Weighted cluster bounds for the ionic t–V model on the stub chain at n = 1/2

Spinless fermions move on an infinite one-dimensional lattice with sites A, B and C in each cell. Each cell's bonds, with the far end's cell offset in brackets, are of two types:
  α (backbone): A–B, B–A(1), with t = 1
  β (stubs): A–C, with t = 1.5
Coordination numbers are 3 for A, 2 for B, and 1 for C.

  H = Σ_bonds [−t T_ij + V q_i q_j] + Σ_sites ε q_i,

with T_ij = c†_i c_j + h.c. and q_i = n_i − ½. Here V = 2; ε = 1 on A; ε = −1 on B and C. There are n = 1/2 fermions per site, or 3/2 per cell, and e is the ground-state energy per site. How well do clusters of 2 to 14 sites bound e from below?

Bounds are rounded outwards (lower ones down, upper ones up), and levels are rounded down unless marked “about”. Unless stated otherwise, gaps and percentages come from the printed numbers.

Single bonds. Sharing each site's terms equally among its bonds writes H − μ Σ q_i, with μ = −2.5, as a sum of two-site operators h.
  α, 2 per cell (1 = A, 2 = B): h = −T_12 + 2 q_1 q_2 + (7/6) q_1 + 0.75 q_2. With N = 0 to 2 fermions the lowest levels are −11/24, −0.5 − (1/24)√601 ≥ −1.5215 and 35/24.
  β, 1 per cell (1 = A, 2 = C): h = −1.5 T_12 + 2 q_1 q_2 + (7/6) q_1 + 1.5 q_2. The levels are −5/6, −0.5 − (1/6)√82 ≥ −2.0093 and 11/6.
A cell has ⟨Σ q_i⟩ = 0, so e ≥ [2 × (−1.5215) − 2.0093]/3 = −1.6841.

Upper bounds come from trial states. Uncorrelated sites, filled at random so as to minimize just the on-site terms, have energy −7/12. A Hartree–Fock state with about equal densities on equivalent sites gives e ≤ −0.95728. Matrix-product states of bond dimension 16 and 100 give e ≤ −0.97069 and −0.97626. Large domains of trial states with densities 1/3 and 2/3 give e ≤ −0.98126. A gap is the distance from a lower bound to −0.98126, relative to the energy −7/12 + 0.98126 ≈ 0.39793 gained over the uncorrelated sites.

Anderson's clusters. Averaging a ground state over the lattice's symmetries keeps its energy and gives equivalent terms equal means. So if a cluster operator h has the same total coefficient, for each type of term, as one cell of H − μ Σ q_i, then 3e = ⟨h⟩, which is at least the lowest level λ of h over all sectors of particle number. Each bound has its own best μ, and a cluster's means refer to a mixture of the lowest states of h with the right density. The table gives the lower bound on e when each total is shared equally, and when the shares are optimized. Sites are named by position, so B1 is site B of cell 1.
row | sites | shape | bonds | largest sector | equal weights | optimized | gap | seconds
(a) | A0 B0 C0 | path | 1α 1β | 3 | −1.20574 | −1.20574 | 56% | <0.1
(b) | B0 A1 B1 C1 | star | 2α 1β | 6 | −1.00032 | −1.00032 | 4.8% | <0.1
(c) | A0 B0 C0 A1 C1 | path | 2α 2β | 10 | −1.12165 | −1.12165 | 35% | <0.1
(d) | A0 B0 A1 B1 C1 | tree | 3α 1β | 10 | −1.17067 | −0.99660 | 3.9% | <0.1
(e) | A0 B0 C0 A1 B1 C1 | tree | 3α 2β | 20 | −1.04276 | −0.99655 | 3.8% | 0.1
(f) | A0 B0 A1 B1 C1 A2 | tree | 4α 1β | 20 | −1.23486 | −0.99651 | 3.8% | <0.1
(g) | B0 A1 B1 C1 A2 B2 C2 | tree | 4α 2β | 35 | −0.99212 | −0.98848 | 1.8% | <0.1
(h) | A0 B0 C0 A1 B1 C1 A2 C2 | tree | 4α 3β | 70 | −1.05422 | −0.99514 | 3.5% | 0.2
(i) | A0 B0 A1 B1 C1 A2 B2 C2 | tree | 5α 2β | 70 | −1.09318 | −0.98728 | 1.5% | 0.2
(j) | A0 B0 C0 A1 B1 C1 A2 B2 C2 | tree | 5α 3β | 126 | −1.02107 | −0.98726 | 1.5% | 0.4
(k) | A0 B0 A1 B1 C1 A2 B2 C2 A3 | tree | 6α 2β | 126 | −1.15716 | −0.98651 | 1.3% | 0.2
(l) | B0 A1 B1 C1 A2 B2 C2 A3 B3 C3 | tree | 6α 3β | 252 | −0.98940 | −0.98469 | 0.86% | 0.4
(m) | A0 B0 C0 A1 B1 C1 A2 B2 C2 A3 B3 C3 | tree | 7α 4β | 924 | −1.01210 | −0.98426 | 0.75% | 3
(n) | A0 B0 A1 B1 C1 A2 B2 C2 A3 B3 C3 A4 | tree | 8α 3β | 924 | −1.11124 | −0.98390 | 0.66% | 0.9
(o) | A0 B0 C0 A1 B1 C1 A2 B2 C2 A3 B3 C3 A4 C4 | tree | 8α 5β | 3432 | −1.01877 | −0.98385 | 0.65% | 5
(p) | A0 B0 A1 B1 C1 A2 B2 C2 A3 B3 C3 A4 B4 C4 | tree | 9α 4β | 3432 | −1.04676 | −0.98304 | 0.45% | 13
With equal weights (c), (d), (e), (f), (h), (i), (j), (k), (m), (n), (o) and (p) each lose to some smaller cluster. Optimized, (g) with 7 sites beats every equal-weight row.

Number the sites as listed, from 1. Row (d) has bonds α 12 23 34, β 35. Its optimized weights, at μ = −1.7, round to
  h = −0.06 T_12 − 0.95 T_23 − 0.99 T_34 − 1.5 T_35 − 0.05 q_1 q_2 + 2.14 q_2 q_3 + 1.91 q_3 q_4 + 2 q_3 q_5 + 0.01 q_1 + 2.69 q_3 + 0.34 q_2 + 0.36 q_4 + 0.7 q_5.
With 0, 1, 2, … fermions the lowest levels are about −0.55, −2.989, −2.987, −2.992, −2.992, 3.55. The proved minimum gives e ≥ −2.99219/3 ≥ −0.99740. A separate certificate, not shown, has less rounded coefficients, and its own minimum over all particle numbers gives −0.99660.

Row (e) has bonds α 12 24 45, β 13 46. Its optimized weights, at μ = −1.706, round to
  h = −0.071 T_12 − 0.95 T_24 − 0.979 T_45 − 0.006 T_13 − 1.494 T_46 − 0.032 q_1 q_2 + 2.148 q_2 q_4 + 1.884 q_4 q_5 + 0.02 q_1 q_3 + 1.98 q_4 q_6 + 0.028 q_1 + 2.678 q_4 + 0.362 q_2 + 0.344 q_5 + 0.01 q_3 + 0.696 q_6.
The levels are about −0.56, −2.983, −2.990, −2.990, −2.989, −2.949, 3.56. The proved minimum gives e ≥ −2.98980/3 = −0.99660. A separate certificate with less rounded coefficients gives −0.99655.

Row (k) has bonds α 12 23 34 46 67 79, β 35 68. In its certificate, at μ = −1.737, h is the sum over rows of the coefficient times the average of the operators.
operators | equal share | mean at equal shares (uncertified) | optimized coefficient, rounded
T_ij on α bonds, total −2:
  T_12, T_79 | 1/3 | 0.77 | −0.045
  T_23, T_67 | 1/3 | 0.22 | −0.918
  T_34, T_46 | 1/3 | 0.34 | −1.037
q_i q_j on α bonds, total 4:
  q_1 q_2, q_7 q_9 | 1/3 | −0.24 | −0.031
  q_2 q_3, q_6 q_7 | 1/3 | −0.07 | 1.617
  q_3 q_4, q_4 q_6 | 1/3 | −0.04 | 2.414
q_i on A, total 2.737:
  q_1, q_9 | 1/2 | −0.31 | 0.006
  q_3, q_6 | 1/2 | −0.12 | 2.731
q_i on B, total 0.737:
  q_2, q_7 | 2/3 | 0.29 | 0.237
  q_4 | 1/3 | −0.15 | 0.5
The terms that leave no choice add −1.5(T_35 + T_68)/2 + 2(q_3 q_5 + q_6 q_8)/2 + 0.737(q_5 + q_8)/2.
The levels are about −0.61, −2.06, −2.958, −2.960, −2.959, −2.959, −2.960, −2.959, 0.14, 3.61. The proved minimum gives e ≥ −2.95964/3 ≥ −0.98655. A separate certificate with less rounded coefficients gives −0.98651. Equal weights let ⟨T_12⟩ exceed ⟨T_23⟩ by 0.55, and the optimum brings both to about 0.39. Sites 1 and 9 end up nearly unused.

Reweighting (k) gains 0.17065, or 97% of its gap at equal weights. By the unrounded bounds of separate runs, reweighting only q_i q_j gives 32% of that gain, only T_ij gives 25% and only q_i gives 21%. Reweighting all but q_i q_j gives 83%, all but T_ij gives 73% and all but q_i gives 39%.

The gap 0.00525 of (k) splits among the terms of H by the difference of their uncertified means:
term | coefficient per site | mean in the bound | in the best trial state | part of the gap
T_ij on α bonds | −2/3 | 0.39094 | 0.37467 | 0.01085
T_ij on β bonds | −0.5 | 0.61371 | 0.63140 | −0.00885
q_i q_j on α bonds | 4/3 | −0.12268 | −0.11713 | 0.00740
q_i q_j on β bonds | 2/3 | −0.16217 | −0.17213 | −0.00664
q_i on A | 1/3 | −0.22101 | −0.21728 | 0.00124
q_i on B | −1/3 | 0.11757 | 0.09861 | 0.00632
q_i on C | −1/3 | 0.10344 | 0.11866 | −0.00507

Result: −0.98304 ≤ e ≤ −0.98126, a gap of 0.45%. The lower bound comes from row (p), by a separate certificate that is not shown. The best single-domain mean-field energy found, −0.95728, is too high by 0.02398 to 0.02576.